Density-matrix bounds for dialane (Al₂H₆) as the Al1–H3 bond stretches, (6e, 6o)

The model geometry is D2h, with these bond lengths in Å: Al1–H1, Al1–H2, Al2–H1, Al2–H2 1.74; Al1–H3, Al1–H4, Al2–H5, Al2–H6 1.58. Angles: Al2–H1–Al1 97°, H3–Al1–H1 109°. Dihedrals: Al2–H1–Al1–H2 0°, H3–Al1–H1–Al2 about 108°. From there Al1–H3 is set to r = 1.3, 1.58, 1.9, 2.3, 2.7, 3.2 and 4 Å, the pieces moving rigidly. At each point H is the Coulomb Hamiltonian of 6 electrons in the 6 natural orbitals of a ¹A′ CASSCF/cc-pVDZ solution, with 13 inner orbitals (11 a′, 2 a″) kept full. This finite model is defined by its integrals in double precision, and its lower bounds say nothing about the continuum.

Orbitals at 1.58 Å (Cs labels; main atomic weights):
1 (a′): σ(Al–H); H1/H2 1s 45%, Al2 3p 17%, Al1 3p 14%
2 (a″): σ(Al–H); H1/H2 1s 67%, Al 3p 30%
3 (a′): σ(Al1–H3); H3 1s 55%, Al1 3p 30%
4 (a′): σ*(Al1–H3); Al1 3s 33%, H3 1s 30%, H1/H2 1s 15%
5 (a′): σ*(Al–H); H1/H2 1s 33%, Al1 3p 26%, Al2 3p 10%, non-valence 10%
6 (a″): σ*(Al–H); H1/H2 1s 28%, Al1 3p 27%, Al2 3p 24%, non-valence 21%

E(r) is H's lowest singlet eigenvalue, in millihartree (mEh) from −487.305 hartree. The correlation energy will mean its depth below the restricted Hartree–Fock solution of H that is reached from Φ, the closed-shell determinant of these orbitals with most weight in that state. How do the lower bounds hold up along this path, and do MP2 or coupled cluster fall below them?

Energy bounds are rounded outwards (lower ones down, upper ones up), and MP2, CCSD and CCSD(T) energies towards E. The bounds' gaps, and the percentages that follow, come from the printed numbers.

⟨H⟩ is linear in the one- and two-electron density matrices (the moments), so its minimum under conditions that every state obeys is a lower bound, here certified in interval arithmetic. The minimizing moments are called the optimum. With annihilators a, occupations n = a†a and their total N, ⟨B†B⟩ ≥ 0 for any linear combination B of monomials aa (D), a†a† (Q) or a†a (G). For aaa (T1) or a†aa (T2), the three-electron terms cancel in ⟨B†B + BB†⟩ ≥ 0. The moments are spin-invariant, and obey the sum rules ⟨X(N − 6)⟩ = ⟨XS_z⟩ = 0 for X = 1 or a†a.

Full CI gives the trial state Ψ (¹A′), which is numerically exact, so the gaps below are the lower bounds' own slack.
r | natural occupations | weight of Φ | correlation energy | E ≤
1.3 Å | 1.99 1.98 1.98 0.02 0.01 0.01 | 0.98 | 35.3 | −5.686
1.58 Å | 1.99 1.98 1.98 0.02 0.02 0.01 | 0.97 | 37.6 | −37.306
1.9 Å | 1.99 1.98 1.96 0.04 0.02 0.01 | 0.96 | 43.0 | −23.394
2.3 Å | 1.99 1.98 1.90 0.10 0.02 0.01 | 0.94 | 53.6 | 11.734
2.7 Å | 1.99 1.98 1.80 0.20 0.02 0.01 | 0.89 | 69.1 | 43.234
3.2 Å | 1.99 1.98 1.60 0.40 0.02 0.01 | 0.79 | 96.9 | 68.257
4 Å | 1.99 1.98 1.27 0.73 0.02 0.01 | 0.62 | 148 | 82.101

Lower bounds, with each gap as a share of the correlation energy:
r | DQ | DQG | DQG+T1 | DQG+T1+T2
1.3 Å | −29.1 (66%) | −6.509 (2.3%) | −5.748 (0.18%) | −5.689 (0.0085%)
1.58 Å | −59.1 (58%) | −38.214 (2.4%) | −37.385 (0.21%) | −37.309 (0.0080%)
1.9 Å | −44.0 (48%) | −24.436 (2.4%) | −23.492 (0.23%) | −23.397 (0.0070%)
2.3 Å | −6.70 (34%) | 10.521 (2.3%) | 11.605 (0.24%) | 11.728 (0.011%)
2.7 Å | 25.75 (25%) | 41.890 (1.9%) | 43.078 (0.23%) | 43.227 (0.010%)
3.2 Å | 50.90 (18%) | 66.861 (1.4%) | 68.088 (0.17%) | 68.249 (0.0083%)
4 Å | 64.50 (12%) | 80.839 (0.85%) | 81.950 (0.10%) | 82.092 (0.0061%)
mean seconds | 0.05 | 0.09 | 0.2 | 0.6

Next is the DQG optimum, uncertified. An eigenvalue is the least value of a condition's mean square over B with coefficients of norm 1 (– if above −10⁻⁵).
r | DQG gap | largest difference from Ψ's occupations | T1 eigenvalue | T2 eigenvalue | gap closed by T1
1.3 Å | 0.823 | 0.0012 | −0.0013 | −0.0021 | 92%
1.58 Å | 0.908 | 0.0014 | −0.0025 | −0.0054 | 91%
1.9 Å | 1.042 | 0.0015 | −0.0037 | −0.0085 | 91%
2.3 Å | 1.213 | 0.0017 | −0.0039 | −0.0078 | 89%
2.7 Å | 1.344 | 0.0020 | −0.0040 | −0.0076 | 88%
3.2 Å | 1.396 | 0.0022 | −0.0044 | −0.0068 | 88%
4 Å | 1.262 | 0.0022 | −0.0040 | −0.0049 | 88%

At 1.58 Å, Ψ has the leading weights |222000⟩ 0.974, |220200⟩ 0.0061, |112011⟩ 0.0036 (digits are occupations of that point's natural orbitals, in order). The DQG optimum violates T1, for example on orbitals 1, 2 [σ(Al–H)], 4 [σ*(Al1–H3)] and 5, 6 [σ*(Al–H)]. Take B₁ = a₆↑a₅↑a₂↓ and B₂ = a₅↑a₄↑a₁↓ (braces are anticommutators).
rounded mean of | Ψ | DQG
{B₁†, B₁} = n₂↓n₅↑n₆↑ + (1−n₂↓)(1−n₅↑)(1−n₆↑) = 1 − n₂↓ − n₅↑ − n₆↑ + n₂↓n₅↑ + n₂↓n₆↑ + n₅↑n₆↑ | 0.0020 | 0.0027
{B₂†, B₂} = n₁↓n₄↑n₅↑ + (1−n₁↓)(1−n₄↑)(1−n₅↑) | 0.0020 | −0.0003
{B₁†, B₂} = −[n₅↑ + (1−n₅↑)]a†₂↓a†₆↑a₄↑a₁↓ = −a†₂↓a†₆↑a₄↑a₁↓ | 0.0019 | 0.0022
The last column's −0.0003 for B₂ is already impossible, and the cross term makes it worse. For B = B₁ − B₂, ⟨B†B + BB†⟩ = 0.0027 − 0.0003 − 2×0.0022 = −0.0020, against 0.0002 in Ψ. Alone, this 2×2 block gives E ≥ −38.183, closing 3.4% of the gap.

That optimum also violates T2, for example on orbitals 4 [σ*(Al1–H3)] and 5, 6 [σ*(Al–H)]. Take B₁ = a†₅↓a₆↑a₄↑ and B₂ = a†₆↓a₅↑a₄↑.
rounded mean of | Ψ | DQG
{B₁†, B₁} = n₄↑(1−n₅↓)n₆↑ + (1−n₄↑)n₅↓(1−n₆↑) = n₅↓ − n₄↑n₅↓ + n₄↑n₆↑ − n₅↓n₆↑ | 0.0037 | 0.0039
{B₂†, B₂} = n₄↑n₅↑(1−n₆↓) + (1−n₄↑)(1−n₅↑)n₆↓ | 0.0026 | 0.0005
{B₁†, B₂} = −[n₄↑ + (1−n₄↑)]a†₆↑a†₆↓a₅↓a₅↑ = −a†₆↑a†₆↓a₅↓a₅↑ | −0.0028 | −0.0031
In the last column the cross term's size exceeds the Cauchy–Schwarz limit √(0.0039×0.0005) = 0.0014. For B = B₁ + B₂, ⟨B†B + BB†⟩ = 0.0039 + 0.0005 − 2×0.0031 = −0.0018, against 0.0007 in Ψ. Alone, this 2×2 block gives E ≥ −38.202, closing 1.3% of the gap.

At 3.2 Å, where the DQG gap is largest in mEh, Ψ has the leading weights |222000⟩ 0.786, |220200⟩ 0.197, |112011⟩ 0.0050. The DQG optimum violates T1, for example on orbitals 1 [σ(Al–H)], 4 [σ*(Al1–H3)] and 5 [σ*(Al–H)]. For B = a₅↓a₄↑a₁↑, {B†, B} = n₁↑n₄↑n₅↓ + (1−n₁↑)(1−n₄↑)(1−n₅↓) = 1 − n₁↑ − n₄↑ − n₅↓ + n₁↑n₄↑ + n₁↑n₅↓ + n₄↑n₅↓ has the mean 0.0030 in Ψ, but −0.0015 in that optimum. Alone, this inequality gives E ≥ 66.867, closing 0.4% of the gap.

That optimum also violates T2, for example on orbitals 1 [σ(Al–H)], 3 [σ(Al1–H3)] and 5 [σ*(Al–H)]. For B = a†₃↓a₅↓a₁↑, {B†, B} = n₁↑(1−n₃↓)n₅↓ + (1−n₁↑)n₃↓(1−n₅↓) = n₃↓ − n₁↑n₃↓ + n₁↑n₅↓ − n₃↓n₅↓ has the mean 0.0030 in Ψ, but −0.0017 in that optimum. Alone, this inequality gives E ≥ 66.867, closing 0.4% of the gap.

At 4 Å, Ψ has the leading weights |222000⟩ 0.623, |220200⟩ 0.361, |112011⟩ 0.0040. The DQG optimum violates T1, for example on orbitals 1, 2 [σ(Al–H)] and 5 [σ*(Al–H)]. For B = a₅↑a₂↑a₁↑, {B†, B} = n₁↑n₂↑n₅↑ + (1−n₁↑)(1−n₂↑)(1−n₅↑) = 1 − n₁↑ − n₂↑ − n₅↑ + n₁↑n₂↑ + n₁↑n₅↑ + n₂↑n₅↑ has the mean 0.0001 in Ψ, but −0.0011 in that optimum. Alone, this inequality, the better of two tried, gives E ≥ 80.940, closing 8.0% of the gap.

MP2, CCSD (iterated from the CISD amplitudes) and CCSD(T) are floating-point values for the same H, on the restricted Hartree–Fock solution that Φ relaxes to. A value below a lower bound is marked with the first rung that shows it. Unmarked values lie above E.
r | HOMO–LUMO gap (hartree) | MP2 | CCSD | CCSD(T)
1.3 Å | 1.03 | 5.7 | −5.641 | −5.672
1.58 Å | 0.97 | −24.6 | −37.253 | −37.289
1.9 Å | 0.76 | −7.7 | −23.326 | −23.371
2.3 Å | 0.56 | 33.6 | 11.834 | 11.765
2.7 Å | 0.43 | 74.3 | 43.392 | 43.278
3.2 Å | 0.31 | 115.2 | 68.52 | 68.302
4 Å | 0.21 | 149.5 | 82.55 | 82.042 < DQG+T1+T2
CCSD(T) is below this H's exact energy at 4 Å, by at least 82.092 − 82.042 = 0.05 mEh (0.034% of the correlation energy).

One point's lower bound and another's upper bound enclose E(4 Å) − E(1.58 Å), which the trial energies put at 119.407.
conditions | at least | at most | width over that
DQG | 80.839 − (−37.306) = 118.145 | 82.101 − (−38.214) = 120.315 | 1.8%
DQG+T1 | 81.950 − (−37.306) = 119.256 | 82.101 − (−37.385) = 119.486 | 0.19%
DQG+T1+T2 | 82.092 − (−37.306) = 119.398 | 82.101 − (−37.309) = 119.41 | 0.010%
DQG proves that 1.58 Å is the lowest of these points in this orbital space, whereas DQ cannot rule out 1.9 Å.